A sum of squares for a p-wave superconductor on an open chain of four sites

The c are fermion operators, and n = c†c. The number of particles is free. Enclose the lowest eigenvalue E₀ of
  (a) H = n₁ − n₂ − n₃ + n₄ + (c₂c₁ + c₃c₂ + c₄c₃ − c†₁c₂ − c†₂c₃ − c†₃c₄ + h.c.)
  (b) H = (c₂c₁ + c₃c₂ + c₄c₃ − c†₁c₂ − c†₂c₃ − c†₃c₄ + h.c.)
  (c) H = 2n₁ − 2n₂ − 2n₃ + 2n₄ + (c₂c₁ + c₃c₂ + c₄c₃ − 2c†₁c₂ − 3c†₂c₃ − 2c†₃c₄ + h.c.)

Bounds are rounded outwards (lower ones down, upper ones up). Unless stated otherwise, percentages come from the rounded numbers as printed.

(a) The aim is to write the energy as a constant plus squares A†A, whose means cannot be negative. H is unchanged by complex conjugation. Average the ground state over the group that this generates, and write ≃ between operators that then have equal means. Then H ≃ n₁ − n₂ − n₃ + n₄ + 2c₂c₁ + 2c₃c₂ + 2c₄c₃ − 2c†₁c₂ − 2c†₂c₃ − 2c†₃c₄. Take
  A₁ = 6c₁ − 6c₂ + 2c₃ + 2c†₁ − 5c†₃
    A₁†A₁ = 29 + 32n₁ + 36n₂ − 21n₃ + (12c₂c₁ − 34c₃c₁ + 30c₃c₂ − 36c†₁c₂ + 22c†₁c₃ − 12c†₂c₃ + h.c.) ≃ 29 + 32n₁ + 36n₂ − 21n₃ + 24c₂c₁ − 68c₃c₁ + 60c₃c₂ − 72c†₁c₂ + 44c†₁c₃ − 24c†₂c₃
  A₂ = 4c₃ − 8c₄ + 6c†₃ + 3c†₄
    A₂†A₂ = 45 − 20n₃ + 55n₄ + (60c₄c₃ − 50c†₃c₄ + h.c.) ≃ 45 − 20n₃ + 55n₄ + 120c₄c₃ − 100c†₃c₄
  A₃ = 2c₁ − c₃ + c†₁ + 4c†₂ + 2c†₃
    A₃†A₃ = 21 + 3n₁ − 16n₂ − 3n₃ + (8c₂c₁ + 5c₃c₁ + 4c₃c₂ − 4c†₁c₂ − 4c†₁c₃ − 8c†₂c₃ + h.c.) ≃ 21 + 3n₁ − 16n₂ − 3n₃ + 16c₂c₁ + 10c₃c₁ + 8c₃c₂ − 8c†₁c₂ − 8c†₁c₃ − 16c†₂c₃
Let W = A₁†A₁ + A₂†A₂ + 6A₃†A₃, and compare it with the energy term by term:
operator | coefficient in W | in 60H
c†₁c₂ | −72 + 6·(−8) = −120 | −120
c†₂c₃ | −24 + 6·(−16) = −120 | −120
c†₃c₄ | −100 | −120
c₂c₁ | 24 + 6·16 = 120 | 120
c₃c₂ | 60 + 6·8 = 108 | 120
c₄c₃ | 120 | 120
n₁ | 32 + 6·3 = 50 | 60
n₂ | 36 + 6·(−16) = −60 | −60
n₃ | −21 − 20 + 6·(−3) = −59 | −60
n₄ | 55 | 60
c†₁c₃ | 44 + 6·(−8) = −4 | 0
c₃c₁ | −68 + 6·10 = −8 | 0
1 | 29 + 45 + 6·21 = 200 | 0
So 60H ≃ W − 200 + 10n₁ − n₃ + 5n₄ + 8c₃c₁ + 12c₃c₂ + 4c†₁c₃ − 20c†₃c₄. As ⟨W⟩ ≥ 0 and products of n's have means in [0, 1] and the other terms in [−½, ½], E₀ ≥ (−200 − 1 − 4 − 6 − 2 − 10)/60 = −223/60 ≥ −3.7167.

For an upper bound, take the state (unnormalized; a ket lists its sites' occupations, and its own creation operators stand in the order of those sites):
  3|0000⟩ − 2|1100⟩ − 3|1010⟩ − |1001⟩ − 6|0110⟩ − 3|0101⟩ − 2|0011⟩ + 2|1111⟩ on sites 1, 2, 3 and 4, with ⟨c†₁c₂⟩ = ⟨c†₃c₄⟩ = 21/76, ⟨c†₂c₃⟩ = 3/19, ⟨c₂c₁⟩ = ⟨c₄c₃⟩ = −5/38, ⟨c₃c₂⟩ = −5/19, ⟨n₁⟩ = ⟨n₄⟩ = 9/38, ⟨n₂⟩ = ⟨n₃⟩ = 53/76
This gives −4·(21/76) − 2·(3/19) = −27/19 from the hopping, 4·(−5/38) + 2·(−5/19) = −20/19 from the pairing and 2·(9/38) − 2·(53/76) = −35/38 from the site terms. So ⟨H⟩ = −129/38 ≤ −3.3947.

Hence −3.7167 ≤ E₀ ≤ −3.3947, a gap of 13% of the energy that the trial state gains by hopping and pairing (2.474). Numerically (uncertified) E₀ ≈ −3.4270, so the lower bound has 90% of the slack. Of the unrounded lower bound's slack in the ground state, in shares rounded to add up, the squares in turn hold 5%, under 1%, 3%, and the leftover terms 92%.

(b) Average as before. Then H ≃ 2c₂c₁ + 2c₃c₂ + 2c₄c₃ − 2c†₁c₂ − 2c†₂c₃ − 2c†₃c₄. Take
  A₁ = c₁ − c₂ + c†₁ + c†₂
    A₁†A₁ = 2 + (2c₂c₁ − 2c†₁c₂ + h.c.) ≃ 2 + 4c₂c₁ − 4c†₁c₂
  A₂ = c₃ − c₄ + c†₃ + c†₄
    A₂†A₂ = 2 + (2c₄c₃ − 2c†₃c₄ + h.c.) ≃ 2 + 4c₄c₃ − 4c†₃c₄
  A₃ = c₂ − c₃ + c†₂ + c†₃
    A₃†A₃ = 2 + (2c₃c₂ − 2c†₂c₃ + h.c.) ≃ 2 + 4c₃c₂ − 4c†₂c₃
Let W = A₁†A₁ + A₂†A₂ + A₃†A₃:
operator | in W | in 2H
c†₁c₂ | −4 | −4
c†₂c₃ | −4 | −4
c†₃c₄ | −4 | −4
c₂c₁ | 4 | 4
c₃c₂ | 4 | 4
c₄c₃ | 4 | 4
1 | 2 + 2 + 2 = 6 | 0
So 2H ≃ W − 6. As ⟨W⟩ ≥ 0, E₀ ≥ −3.

For an upper bound, take the state:
  |1000⟩ + |0100⟩ + |0010⟩ + |0001⟩ − |1110⟩ − |1101⟩ − |1011⟩ − |0111⟩ on sites 1, 2, 3 and 4, with ⟨c†₁c₂⟩ = ⟨c†₂c₃⟩ = ⟨c†₃c₄⟩ = 1/4, ⟨c₂c₁⟩ = ⟨c₃c₂⟩ = ⟨c₄c₃⟩ = −1/4
This gives −6·(1/4) = −3/2 from the hopping and 6·(−1/4) = −3/2 from the pairing. So ⟨H⟩ = −3. The bounds meet, so E₀ = −3.

(c) Average as before. Then H ≃ 2n₁ − 2n₂ − 2n₃ + 2n₄ + 2c₂c₁ + 2c₃c₂ + 2c₄c₃ − 4c†₁c₂ − 6c†₂c₃ − 4c†₃c₄. Take
  A₁ = 9c₁ − 5c₂ + c₃ + 3c†₁ + 3c†₂
    A₁†A₁ = 18 + 72n₁ + 16n₂ + n₃ + (42c₂c₁ − 3c₃c₁ − 3c₃c₂ − 54c†₁c₂ + 9c†₁c₃ − 5c†₂c₃ + h.c.) ≃ 18 + 72n₁ + 16n₂ + n₃ + 84c₂c₁ − 6c₃c₁ − 6c₃c₂ − 108c†₁c₂ + 18c†₁c₃ − 10c†₂c₃
  A₂ = c₂ − 3c₃ + 5c₄ − 2c†₃ − c†₄
    A₂†A₂ = 5 + n₂ + 5n₃ + 24n₄ − (2c₃c₂ + c₄c₂ − 13c₄c₃ + 3c†₂c₃ − 5c†₂c₄ + 17c†₃c₄ + h.c.) ≃ 5 + n₂ + 5n₃ + 24n₄ − 4c₃c₂ − 2c₄c₂ + 26c₄c₃ − 6c†₂c₃ + 10c†₂c₄ − 34c†₃c₄
  A₃ = 2c₂ − 3c₃ + c†₁ + 10c†₂ + 10c†₃ + 2c†₄
    A₃†A₃ = 205 − n₁ − 96n₂ − 91n₃ − 4n₄ − (2c₂c₁ − 3c₃c₁ − 50c₃c₂ − 4c₄c₂ + 6c₄c₃ + 10c†₁c₂ + 10c†₁c₃ + 2c†₁c₄ + 106c†₂c₃ + 20c†₂c₄ + 20c†₃c₄ + h.c.) ≃ 205 − n₁ − 96n₂ − 91n₃ − 4n₄ − 4c₂c₁ + 6c₃c₁ + 100c₃c₂ + 8c₄c₂ − 12c₄c₃ − 20c†₁c₂ − 20c†₁c₃ − 4c†₁c₄ − 212c†₂c₃ − 40c†₂c₄ − 40c†₃c₄
Let W = 2A₁†A₁ + 7A₂†A₂ + 2A₃†A₃:
operator | in W | in 80H
c†₁c₂ | 2·(−108) + 2·(−20) = −256 | −320
c†₂c₃ | 2·(−10) + 7·(−6) + 2·(−212) = −486 | −480
c†₃c₄ | 7·(−34) + 2·(−40) = −318 | −320
c₂c₁ | 2·84 + 2·(−4) = 160 | 160
c₃c₂ | 2·(−6) + 7·(−4) + 2·100 = 160 | 160
c₄c₃ | 7·26 + 2·(−12) = 158 | 160
n₁ | 2·72 + 2·(−1) = 142 | 160
n₂ | 2·16 + 7 + 2·(−96) = −153 | −160
n₃ | 2 + 7·5 + 2·(−91) = −145 | −160
n₄ | 7·24 + 2·(−4) = 160 | 160
c†₁c₃ | 2·18 + 2·(−20) = −4 | 0
c₃c₁ | 2·(−6) + 2·6 = 0 | 0
c†₂c₄ | 7·10 + 2·(−40) = −10 | 0
c₄c₂ | 7·(−2) + 2·8 = 2 | 0
c†₁c₄ | 2·(−4) = −8 | 0
1 | 2·18 + 7·5 + 2·205 = 481 | 0
So 80H ≃ W − 481 + 18n₁ − 7n₂ − 15n₃ − 2c₄c₂ + 2c₄c₃ − 64c†₁c₂ + 4c†₁c₃ + 8c†₁c₄ + 6c†₂c₃ + 10c†₂c₄ − 2c†₃c₄. Thus E₀ ≥ (−481 − 7 − 15 − 1 − 1 − 32 − 2 − 4 − 3 − 5 − 1)/80 = −69/10 = −6.9.

For an upper bound, take the state:
  2|0000⟩ − 2|1100⟩ − 3|1010⟩ − |1001⟩ − 6|0110⟩ − 3|0101⟩ − 2|0011⟩ + |1111⟩ on sites 1, 2, 3 and 4, with ⟨c†₁c₂⟩ = ⟨c†₃c₄⟩ = 21/68, ⟨c†₂c₃⟩ = 3/17, ⟨c₂c₁⟩ = ⟨c₄c₃⟩ = −3/34, ⟨c₃c₂⟩ = −13/68, ⟨n₁⟩ = ⟨n₄⟩ = 15/68, ⟨n₂⟩ = ⟨n₃⟩ = 25/34
This gives −8·(21/68) − 6·(3/17) = −60/17 from the hopping, 4·(−3/34) + 2·(−13/68) = −25/34 from the pairing and 4·(15/68) − 4·(25/34) = −35/17 from the site terms. So ⟨H⟩ = −215/34 ≤ −6.3235.

Hence −6.9 ≤ E₀ ≤ −6.3235, a gap of 14% of the energy that the trial state gains by hopping and pairing (4.265). Numerically E₀ ≈ −6.3660, so the lower bound has 93% of the slack. The squares hold 10%, 2%, 8%, and the leftover terms 80%.